Three lower bounds compared for a quadratic-plus-quartic potential on the half-line

(a) A particle on the half-line x > 0, with ψ(0) = 0, has H = −d²/dx² + V with V = x⁴/5 + 4x² (ħ²/2m = 1). E₀ is its lowest energy. Bound E₀ by a solvable potential, by a factorization and by Temple's inequality.
(b) As in (a), with V = x⁴/2 + 4x².

Bounds are rounded outwards (lower ones down, upper ones up), and energy variances are rounded up. Gaps, percentages and ratios of misses come from the rounded numbers as printed.

(a) Writing ψ = xf(x) makes f a radial function in 3 dimensions, with ∇²f = f″ + 2f′/x and weight x².

The harmonic potential V₀ = 625x²/144 has levels eₙ = (25/12)(4n + 3). Since
  V − V₀ + 49/320 = x⁴/5 − 49x²/144 + 49/320 = (1/5)(x² − 7/8)² + 7x²/720 ≥ 0
min–max gives E₀ ≥ 25/4 − 49/320 = 1951/320.

For real W(x), integrating ‖f′ + Wf‖² by parts gives H = A†A + U, with A = d/dx + W and U = V + div W − W², where div W = W′ + 2W/x (it is enough to treat f that vanish near x = 0). As A†A ≥ 0, E₀ ≥ inf U, and a number lies under U if the difference can be written with no negative term. With W = bx² + ax, U = (1/5 − b²)x⁴ − 2abx³ + (4 − a²)x² + 4bx + 3a, and inf U is largest near a = 2.05 and b = 0.0467. For W = 23x²/500 + 41x/20,
  div W = 23x/125 + 123/20 and W² = 529x⁴/250000 + 943x³/5000 + 1681x²/400
  U = 49471x⁴/250000 − 943x³/5000 − 81x²/400 + 23x/125 + 123/20
  U − 15349/2500 = (x − 1)²(49471x²/250000 + 3237x/15625 + 144/15625) + (74/15625)(x − 1/2)² ≥ 0
so E₀ ≥ 15349/2500 = 6.1396.

Let E₁ be the next level. The harmonic potential V₀ = 81x²/16 has levels eₙ = (9/4)(4n + 3). Since
  V − V₀ + 3/2 = x⁴/5 − 17x²/16 + 3/2 = (1/5)(x² − 85/32)² + 91/1024 ≥ 0
min–max gives E₁ ≥ 63/4 − 3/2 = 57/4. If E₁ ≥ ρ, then (H − E₀)(H − ρ) ≥ 0, so a state of mean energy η < ρ and variance σ² gives Temple's bounds η − σ²/(ρ − η) ≤ E₀ ≤ η.

For f = φ = e^(−21x²/20), (H − 63/10)f = (x⁴/5 − 41x²/100)φ. Averaging over the normalized φ², ⟨xⁿ⁺²⟩/⟨xⁿ⟩ = 5(n + 3)/21, so ⟨x²⟩ = 5/7, ⟨x⁴⟩ = 125/147, ⟨x⁶⟩ = 625/441 and ⟨x⁸⟩ = 3125/1029. Then
  (f, (H − 63/10)f) = ⟨x⁴/5 − 41x²/100⟩ = 25/147 − 41/140 = −361/2940
  ‖(H − 63/10)f‖² = ⟨x⁸/25 − 41x⁶/250 + 1681x⁴/10000⟩ = 125/1029 − 205/882 + 1681/11760 = 7901/246960
so η = 63/10 − 361/2940 = 18161/2940 and σ² = 7901/246960 − (361/2940)² < 0.017. Thus E₀ ≥ 18161/2940 − 0.017/(57/4 − 18161/2940) > 6.17510.

So 6.17510 ≤ E₀ ≤ 6.17722, a gap of 0.034% of the zero-point energy. Numerically (uncertified) E₀ ≈ 6.176203. On the same scale the lower bounds 6.09687, 6.13960 and 6.17510 miss it by 1.3%, 0.59% and 0.018%, and the upper by 0.016%. Here Temple's inequality comes 0.036603/0.001103 ≈ 33 times closer than the factorization.

(b) The harmonic potential V₀ = 121x²/25 has levels eₙ = (11/5)(4n + 3). Since
  V − V₀ + 9/25 = x⁴/2 − 21x²/25 + 9/25 = (1/2)(x² − 21/25)² + 9/1250 ≥ 0
min–max gives E₀ ≥ 33/5 − 9/25 = 156/25.

With W = bx² + ax, U = (1/2 − b²)x⁴ − 2abx³ + (4 − a²)x² + 4bx + 3a, and inf U is largest near a = 2.11 and b = 0.107. For W = x²/10 + 17x/8,
  div W = 2x/5 + 51/8 and W² = x⁴/100 + 17x³/40 + 289x²/64
  U = 49x⁴/100 − 17x³/40 − 33x²/64 + 2x/5 + 51/8
  U − 4039/640 = (x − 1)²(49x²/100 + 111x/200 + 81/1600) + (43/800)(x − 1/2)² ≥ 0
so E₀ ≥ 4039/640 > 6.3109.

The harmonic potential V₀ = 25x²/4 has levels eₙ = (5/2)(4n + 3). Since
  V − V₀ + 81/32 = x⁴/2 − 9x²/4 + 81/32 = (1/2)(x² − 9/4)² ≥ 0
min–max gives E₁ ≥ 35/2 − 81/32 = 479/32 > 29/2.

For f = φ = e^(−9x²/8), (H − 27/4)f = (x⁴/2 − 17x²/16)φ. Averaging over the normalized φ², ⟨xⁿ⁺²⟩/⟨xⁿ⟩ = 2(n + 3)/9, so ⟨x²⟩ = 2/3, ⟨x⁴⟩ = 20/27, ⟨x⁶⟩ = 280/243 and ⟨x⁸⟩ = 560/243. Then
  (f, (H − 27/4)f) = ⟨x⁴/2 − 17x²/16⟩ = 10/27 − 17/24 = −73/216
  ‖(H − 27/4)f‖² = ⟨x⁸/4 − 17x⁶/16 + 289x⁴/256⟩ = 140/243 − 595/486 + 1445/1728 = 325/1728
so η = 27/4 − 73/216 = 1385/216 and σ² = 325/1728 − (73/216)² < 0.0739. Thus E₀ ≥ 1385/216 − 0.0739/(29/2 − 1385/216) > 6.4029.

So 6.4029 ≤ E₀ ≤ 6.4121, a gap of 0.14% of the zero-point energy. Numerically (uncertified) E₀ ≈ 6.40836. On the same scale the lower bounds 6.2400, 6.3109 and 6.4029 miss it by 2.6%, 1.5% and 0.085%, and the upper by 0.058%. Here Temple's inequality comes 0.09746/0.00546 ≈ 18 times closer than the factorization.